13 strictly correlated electrons in a dome-shaped cloud with a Gaussian core

In continuous three-dimensional space, 13 electrons have a density ρ that is the sum of a part ∝ exp(−r²), holding 6, and a part ∝ (1 − r²/100)² for r < 10, holding 7. Pairs at distance d repel with w = 1/d. V is the least mean repulsion of any plan, a joint distribution of the 13 positions with density ρ.

Bounds on V and on integrals are rounded outwards (lower ones down, upper ones up), and percentages come from the printed numbers. The tangent's constant term is rounded down.

For a closed-form bound, project each position stereographically to a unit vector X in four dimensions, with r = 1.6 on the equator. Then 1/d = cc′/|X − X′| for c² = 3.2/(2.56 + r²). By its tangent in |X − X′|² near 1.5², 1/|X − X′| is at least 0.7037 + 0.2963 X·X′. The pair sums are squares of Σc and ΣcX less self-terms, and a mean square is at least the squared mean. With ∫ρc ≥ 7.932, ∫ρc² ≤ 6.079 and |∫ρcX| ≥ 0.48, this gives V ≥ ½[0.7037(7.932² − 6.079) + 0.2963(0.48² − 6.079)] ≥ 19.1.

Upper bounds. The mean number N(r) within r is 1, 2, … at r = 0.656, 0.881, 1.08, 1.29, 1.55, 2.03, 3.35, 4.36, 5.17, 5.91, 6.66, 7.55. Cut ρ into 2600 thin shells of equal weight, deal them into 200 equally likely configurations, optimize each one's angles and rotate it at random. Placing electrons at N(r) = t, 1 + t, 2 + t, … for 0 < t < 1 gives V ≤ 20.4434, the zigzag t, 2 − t, 2 + t, 4 − t, 4 + t, … gives 20.3711, and annealing the deal gives 20.3631 (10 s).

Lower bounds. Suppose w ≥ g = u(r) + u(r′) + Σ_{l≤L} K_l(r, r′) P_l(cos θ) at all radii and mutual angles θ, where each kernel K_l is positive semidefinite. Summed over all pairs and self-pairs, its term is a sum of squared multipole moments, which average at least those of ρ (zero for l > 0). So V ≥ 12∫ρu + ½∬ρρK₀ − ½Σ∫ρK_l(r, r). A semidefinite program finds g in 20 radial splines, and interval arithmetic checks it everywhere, lowering it slightly where needed. Gaps to the best plan are relative to its repulsion:
L | unknowns | V ≥ | gap | time | g at r = r′ = 2.6
0 | 210 | 16.2980 | 20% | 4 s | 0.192
1 | 420 | 19.9361 | 2.1% | 6 s | 0.266 + 0.093 cos θ
2 | 630 | 20.3238 | 0.19% | 8 s | 0.285 + 0.120 cos θ + 0.028 P₂
3 | 840 | 20.3522 | 0.054% | 9 s | 0.293 + 0.137 cos θ + 0.044 P₂ + 0.007 P₃
4 | 1050 | 20.3523 | 0.053% | 12 s | 0.293 + 0.138 cos θ + 0.044 P₂ + 0.008 P₃
Terms of g under 0.0005 in size are left out.

So 20.3523 ≤ V ≤ 20.3631. What follows is uncertified.

The bound's derivative approximates the Kantorovich potential v = δV/δρ; a trap −v would balance the repulsion. The last three columns are averages over the best plan, for an electron at r and for the count within r:
r | N(r) | ρ | v − v(8.7) | r² × outward force | distance to nearest neighbour | count's variance
0.36 | 0.20 | 0.95 | 4.82 | 0.15 | 1.2 | 0.2
0.54 | 0.60 | 0.81 | 4.59 | 0.41 | 1.2 | 0.2
0.86 | 1.90 | 0.52 | 4.09 | 1.24 | 1.2 | 0.3
1.1 | 3.10 | 0.33 | 3.69 | 1.97 | 1.3 | 0.5
1.4 | 4.46 | 0.16 | 3.23 | 2.83 | 1.4 | 0.3
1.9 | 5.81 | 0.036 | 2.59 | 4.01 | 1.7 | 0.3
3.5 | 7.13 | 0.0056 | 1.37 | 6.30 | 3.1 | 0.1
4.8 | 8.53 | 0.0043 | 0.827 | 7.79 | 4.1 | 0.4
5.7 | 9.72 | 0.0033 | 0.561 | 8.50 | 4.9 | 0.3
6.7 | 11.04 | 0.0022 | 0.331 | 9.14 | 5.8 | 0.5
8 | 12.39 | 0.00095 | 0.101 | 9.82 | 6.9 | 0.3
8.7 | 12.80 | 0.00043 | 0 | 10.16 | 7.6 | 0.2

How closely the rounded series for g follow w at r = r′ = 2.6 (rounded and not yet lowered, they can slightly exceed it):
θ | w | L = 1 | L = 2 | L = 4
15° | 1.473 | 0.356 | 0.426 | 0.472
30° | 0.743 | 0.347 | 0.406 | 0.443
45° | 0.503 | 0.332 | 0.377 | 0.400
60° | 0.385 | 0.313 | 0.342 | 0.353
75° | 0.316 | 0.290 | 0.305 | 0.308
90° | 0.272 | 0.266 | 0.271 | 0.271
105° | 0.242 | 0.242 | 0.243 | 0.242
120° | 0.222 | 0.220 | 0.222 | 0.222
150° | 0.199 | 0.185 | 0.199 | 0.198
180° | 0.192 | 0.173 | 0.193 | 0.191

Each program's dual is a relaxed pair distribution. In any plan 13 + 2⟨Σ_{i<j} P_l(cos θ)⟩ is a mean square, but these distributions need to keep it nonnegative only for l ≤ L:
l | L = 1 | L = 2 | L = 4 | plan
1 | 0.1 | 0.2 | 0.2 | 0.2
2 | −59 | 0.3 | 0.4 | 0.2
3 | 29 | −38 | 2.7 | 1.9
4 | 60 | 65 | 28 | 22
5 | −5 | −7 | 12 | 5
6 | −17 | 37 | 11 | 13